When does the well r²/(1 + r)⁶ first bind in the s wave? Pointwise and averaged bounds

Take H = −∇² − g v(r) (ħ = 1, mass ½) in the continuum in three dimensions, with v(r) = r²/(1 + r)⁶. Bound states with ℓ = 0 appear at g = g₁, g₂, …. Write the radial function at zero energy as f/r, and bound g₁ by iterating from f₀ = 1 − 1/(1 + r). Compare the start 1 − 1/(1 + r)², and the case of v multiplied by 1/(1 + r)².

Bounds are rounded outwards (lower ones down, upper ones up), and Temple's parameter ρ is rounded down. Errors and gaps come from the printed numbers.

Let h = Gf be the bounded solution of −h″ = v f with h(0) = 0. G has a positive kernel and eigenvalues 1/gⱼ, so g₁ lies between the extremes of f/Gf for any positive f (Collatz–Wielandt). Put fₙ₊₁ = Gfₙ and y = 1 + r.

v f₀ = 1/y⁴ − 3/y⁵ + 3/y⁶ − 1/y⁷
f₁ = 1/30 − 1/(6y²) + 1/(4y³) − 3/(20y⁴) + 1/(30y⁵)
f₀/f₁ has an interior minimum just above 28 at r ≈ 5.5, and has its maximum, from the slopes, 1/(1/60) = 60 at r = 0.
v f₁ = 1/(30y⁴) − 1/(15y⁵) − 2/(15y⁶) + 7/(12y⁷) − 49/(60y⁸) + 7/(12y⁹) − 13/(60y¹⁰) + 1/(30y¹¹)
f₂ = 1/900 − 1/(180y²) + 1/(180y³) + 1/(150y⁴) − 7/(360y⁵) + 7/(360y⁶) − 1/(96y⁷) + 13/(4320y⁸) − 1/(2700y⁹)
f₁/f₂ has its minimum (1/30)/(1/900) = 30 at r = ∞, and has its maximum, from the slopes, (1/60)/(11/21600) = 360/11 ≈ 32.727 at r = 0.
v f₂ = 1/(900y⁴) − 1/(450y⁵) − 1/(225y⁶) + 1/(60y⁷) − 1/(100y⁸) − 49/(1800y⁹) + 13/(200y¹⁰) − 11/(160y¹¹) + 187/(4320y¹²) − 121/(7200y¹³) + 3/(800y¹⁴) − 1/(2700y¹⁵)
f₃ = 89/2457000 − 1/(5400y²) + 1/(5400y³) + 1/(4500y⁴) − 1/(1800y⁵) + 1/(4200y⁶) + 7/(14400y⁷) − 13/(14400y⁸) + 11/(14400y⁹) − 17/(43200y¹⁰) + 11/(86400y¹¹) − 1/(41600y¹²) + 1/(491400y¹³)
f₂/f₃ has its minimum (1/900)/(89/2457000) = 2730/89 ≈ 30.674 at r = ∞, and has its maximum, from the slopes, (11/21600)/(641/39312000) = 20020/641 ≈ 31.232 at r = 0. Then f₄ is found in the same way, but not written out.

G is symmetric, so aᵢ₊ⱼ = ∫₀^∞ v fᵢ fⱼ dr depends only on i + j, and each aₖ/aₖ₊₁ is a Rayleigh quotient above g₁.
a₀ = 1/3 − 1 + 6/5 − 2/3 + 1/7 = 1/105 ≈ 0.009523810
a₁ = 1/90 − 1/40 − 1/75 + 43/360 − 1/5 + 7/40 − 4/45 + 1/40 − 1/330 = 1/3300 ≈ 0.0003030303, a₀/a₁ = 220/7 ≈ 31.42857
a₂ = 1/102375 ≈ 9.768010×10⁻⁶, a₁/a₂ = 1365/44 ≈ 31.02273
a₃ = 22541/71424990000 ≈ 3.155898×10⁻⁷, a₂/a₃ = 697680/22541 ≈ 30.95160
a₄ ≈ 1.0200963×10⁻⁸, a₃/a₄ = 85543095/2765051 ≈ 30.93726

Temple's inequality needs a number ρ ≤ g₂. Here Tr G = ∫ r v dr = 1/20 = 0.05, so g₁ ≤ a₁/a₂ ≤ 31.03 gives g₂ ≥ 1/(1/20 − 1/31.03) ≥ 56.2. With ρ = 56.2, g₁ ≥ (ρaₖ₊₁ − aₖ)/(ρaₖ₊₂ − aₖ₊₁) if the numerator is positive, and k = 0 gives about 0.00750649/0.000245932. The row for fₙ gives the extremes of fₙ₋₁/fₙ, and then Temple's lower and Rayleigh's upper bound from the unrounded moments up to a₂ₙ, each pair with its relative gap.

iterate | least ratio | greatest | gap/g₁ | Temple | Rayleigh | gap/g₁
f₁ | 28.0 | 60.0 | 103% | 30.52 | 31.023 | 1.6%
f₂ | 30.00 | 32.8 | 9.1% | 30.919 | 30.9373 | 0.059%
f₃ | 30.67 | 31.24 | 1.8% | 30.93271 | 30.93354 | 0.0027%
f₄ | 30.870 | 30.994 | 0.40% | 30.933315 | 30.9333554 | 0.00013%

A validated node count gives 30.93334613 < g₁ < 30.93334614, and g₂ ≈ 139.5. Measured from the middle of that interval, the last step divided the least ratio's error by 4.2 and Rayleigh's by 21. Knowing g₂ ≥ 139 would raise Temple's bound at f₂ to 30.93315, and cut its error from 0.046% to 0.00063%.

Starting instead from f₀ = 1 − 1/(1 + r)²:
v f₀ = 1/y⁴ − 2/y⁵ + 2/y⁷ − 1/y⁸
f₁ = 3/70 − 1/(6y²) + 1/(6y³) − 1/(15y⁵) + 1/(42y⁶)
f₀/f₁ has its minimum 1/(3/70) = 70/3 ≈ 23.333 at r = ∞, and has its maximum, from the slopes, 2/(1/42) = 84 at r = 0. Indeed f₀ − (70/3)f₁ = z²(1 − z)(26 − 9z − 9z² + 5z³)/9 ≥ 0, with z = 1/y.
v f₁ = 3/(70y⁴) − 3/(35y⁵) − 13/(105y⁶) + 1/(2y⁷) − 1/(2y⁸) + 1/(10y⁹) + 11/(70y¹⁰) − 4/(35y¹¹) + 1/(42y¹²)
f₂ = 103/69300 − 1/(140y²) + 1/(140y³) + 13/(2100y⁴) − 1/(60y⁵) + 1/(84y⁶) − 1/(560y⁷) − 11/(5040y⁸) + 2/(1575y⁹) − 1/(4620y¹⁰)
f₁/f₂ has its minimum (3/70)/(103/69300) = 2970/103 ≈ 28.835 at r = ∞, and has its maximum, from the slopes, (1/42)/(193/277200) = 6600/193 ≈ 34.197 at r = 0.
a₀ = 1/3 − 1/2 − 1/5 + 2/3 − 1/7 − 1/4 + 1/9 = 23/1260 ≈ 0.01825397
a₁ = 353/630630 ≈ 0.0005597577, a₀/a₁ = 23023/706 ≈ 32.61048
a₂ ≈ 0.00001791105, a₁/a₂ = 7201200/230423 ≈ 31.25209
So a₁/a₂ gives g₁ ≤ 31.26, an error of 1.1% instead of 0.29%, and f₁/f₂ lies between 28.8 and 34.2, a gap of 17% instead of 9.1%.

For v multiplied by 1/(1 + r)², from f₀ = 1 − 1/(1 + r):
v f₀ = 1/y⁶ − 3/y⁷ + 3/y⁸ − 1/y⁹
f₁ = 1/280 − 1/(20y⁴) + 1/(10y⁵) − 1/(14y⁶) + 1/(56y⁷)
f₀/f₁ has an interior minimum just above 192.6 at r ≈ 1.00, and has its maximum, from the slopes, 1/(1/280) = 280 at r = 0.
v f₁ = 1/(280y⁶) − 1/(140y⁷) + 1/(280y⁸) − 1/(20y¹⁰) + 1/(5y¹¹) − 9/(28y¹²) + 73/(280y¹³) − 3/(28y¹⁴) + 1/(56y¹⁵)
f₂ = 127/7207200 − 1/(5600y⁴) + 1/(4200y⁵) − 1/(11760y⁶) + 1/(1440y⁸) − 1/(450y⁹) + 9/(3080y¹⁰) − 73/(36960y¹¹) + 1/(1456y¹²) − 1/(10192y¹³)
f₁/f₂ has an interior minimum just above 199.76 at r ≈ 1.00, and has its maximum, from the slopes, (1/280)/(127/7207200) = 25740/127 ≈ 202.68 at r = 0.
a₀ = 1/5 − 2/3 + 6/7 − 1/2 + 1/9 = 1/630 ≈ 0.001587302
a₁ = 797/100900800 ≈ 7.898847×10⁻⁶, a₀/a₁ = 160160/797 ≈ 200.9536
a₂ ≈ 3.9401594×10⁻⁸, a₁/a₂ = 36040340/179779 ≈ 200.4702
a₃ ≈ 1.9657861×10⁻¹⁰, a₂/a₃ ≈ 200.4368
a₄ ≈ 9.8076286×10⁻¹³, a₃/a₄ ≈ 200.4344
Tr G = 1/140 ≈ 0.0071429 and g₁ ≤ a₁/a₂ ≤ 200.5 allow ρ = 463. Temple's quotient at f₂ is about (5.161430×10⁻⁸)/(2.575146×10⁻¹⁰), so the moments give 200.4325 ≤ g₁ ≤ 200.43440, while f₁/f₂ lies between 199.76 and 202.7. These gaps are 0.00095% and 1.5% of the node count's g₁ ≈ 200.434.